Exactly solvable pieces for the mixed-spin (1/2, 1) Heisenberg model on a 1/3-depleted square lattice, J = (1, 1, 1)

Spins 1/2 (A sites) and 1 (B and C sites) sit on an infinite square lattice with 1/3 of its sites removed. Its 2D cell has four sites (A, B, C1, C2), and B(−1,0) is B shifted by (−1,0) cells. Each cell's five bonds form three symmetry classes:
class 1, J₁ = 1: A–B, A–B(−1,0) (making chains)
class 2, J₂ = 1: A–C1, A–C2 (making three-site paths)
class 3, J₃ = 1: C1–C2(0,1) (making dimers)
H = Σ J Sᵢ·Sⱼ counts each bond once, with ħ = 1. Bound the ground-state energy per site, e.

Decimal bounds are rounded outwards (lower ones down, upper ones up). Gaps and percentages come from the printed numbers.

Let cₖ be the mean of ⟨S·S⟩ over class k. The classes have 1/2, 1/2 and 1/4 bonds per site, so e = (1/2)c₁ + (1/2)c₂ + (1/4)c₃. An operator inequality on a small piece, averaged over its symmetry copies, constrains c₁, c₂ and c₃ in any state. Minimizing e under such constraints gives a lower bound. A piece's sites are numbered as listed, and a sum of spins shares its letter with its quantum number.

Single bonds allow −1 ≤ c₁, c₂ ≤ 1/2 for spins 1/2 and 1 and −2 ≤ c₃ ≤ 1 for spins 1 and 1, so e ≥ −3/2, with the optimum c = (−1, −1, −2).

Stars.
(a) On the two-arm star {C1, A, C2(0,1)}, K = S₂+S₃ and T = S₁+K give S₁·K = (1/2)T(T+1) − (1/2)K(K+1) − 1, with minimum −5/2 at (K, T) = (3/2, 1/2) (next −1 at (1/2, 1/2) and (3/2, 3/2), then 1/2 at (1/2, 3/2)). Its bonds 1–2 (class 2) and 1–3 (class 3) give c₂ + c₃ ≥ −5/2, which the last optimum's −3 violates.
(b) On the three-arm star {A, B, C1, B(−1,0)}, K = S₂+S₃+S₄ and T = S₁+K give S₁·K = (1/2)T(T+1) − (1/2)K(K+1) − 3/8, with minimum −2 at (K, T) = (3, 5/2) (next −3/2 at (2, 3/2), then −1 at (1, 1/2)). Its bonds 1–2, 1–4 (class 1) and 1–3 (class 2) give 2c₁ + c₂ ≥ −2, which the last optimum's −3 violates.
By (a) and (b), e = (1/4)(c₂ + c₃) + (1/4)(2c₁ + c₂) ≥ −5/8 − 1/2 = −9/8, now at c = (−3/4, −1/2, −2).

Trial states give upper bounds.
Put B, C1 and C2 down and A up, reversing with each step along the second axis. Then 2 of 2, 2 of 2 and 1 of 1 bonds are antiparallel, so c = (−1/2, −1/2, −1) and e ≤ −3/4 = −0.75.
On each antiparallel bond, with i up and j down, now apply exp(−2iθ SˣᵢSʸⱼ), and write s = sin θ, u = cos θ. These gates commute, and a partner of spin S shortens a site's mean spin by u^(2S). Summing 2S over a site's partners gives m = 8 (A), 2 (B) and 3 (C1, C2). With g = uᵐ⁻¹, a gated bond's ⟨S·S⟩ is multiplied by gᵢgⱼ + s(gᵢ + gⱼ):
  c₁ = −(1/2)u⁸ − (1/2)su − (1/2)su⁷
  c₂ = −(1/2)u⁹ − (1/2)su² − (1/2)su⁷
  c₃ = −u⁴ − 2su²
At s = 0.24, c ≈ (−0.6084, −0.5934, −1.3405) and e ≤ −0.9360.
Or isolate the bond {A, B} and the bond {C1, C2(0,1)}, repeated in every cell. Rotation-averaged ground states make all other bonds vanish. So e ≤ (−1 − 2)/4 = −3/4 = −0.75.

Each row keeps the pieces above it, except in the last column. Gaps run from the exact fractions above to the −0.9360 of the gated state, relative to its magnitude.
pieces added | inequalities kept for these pieces (the strongest for each left side) | e ≥ | gap | e ≥ from these and single bonds
single bonds | 6 | −1.5000 | 60% | −1.5000
stars | 6 | −1.1250 | 20% | −1.1250
Of the inequalities kept in all rows together, four aren't printed above, as no bound in the table needs them.

So −1.1250 ≤ e ≤ −0.9360. The gated state leaves slack 0.5661 in (a) and 0.1898 in (b). Multiplied by 1/4 and 1/4, that is 75% and 25% of the gap of 0.1890. With e ≤ −0.9360, the inequalities above force c₁ ≤ −0.122; c₂ ≤ 0.128; c₃ ≤ −0.744.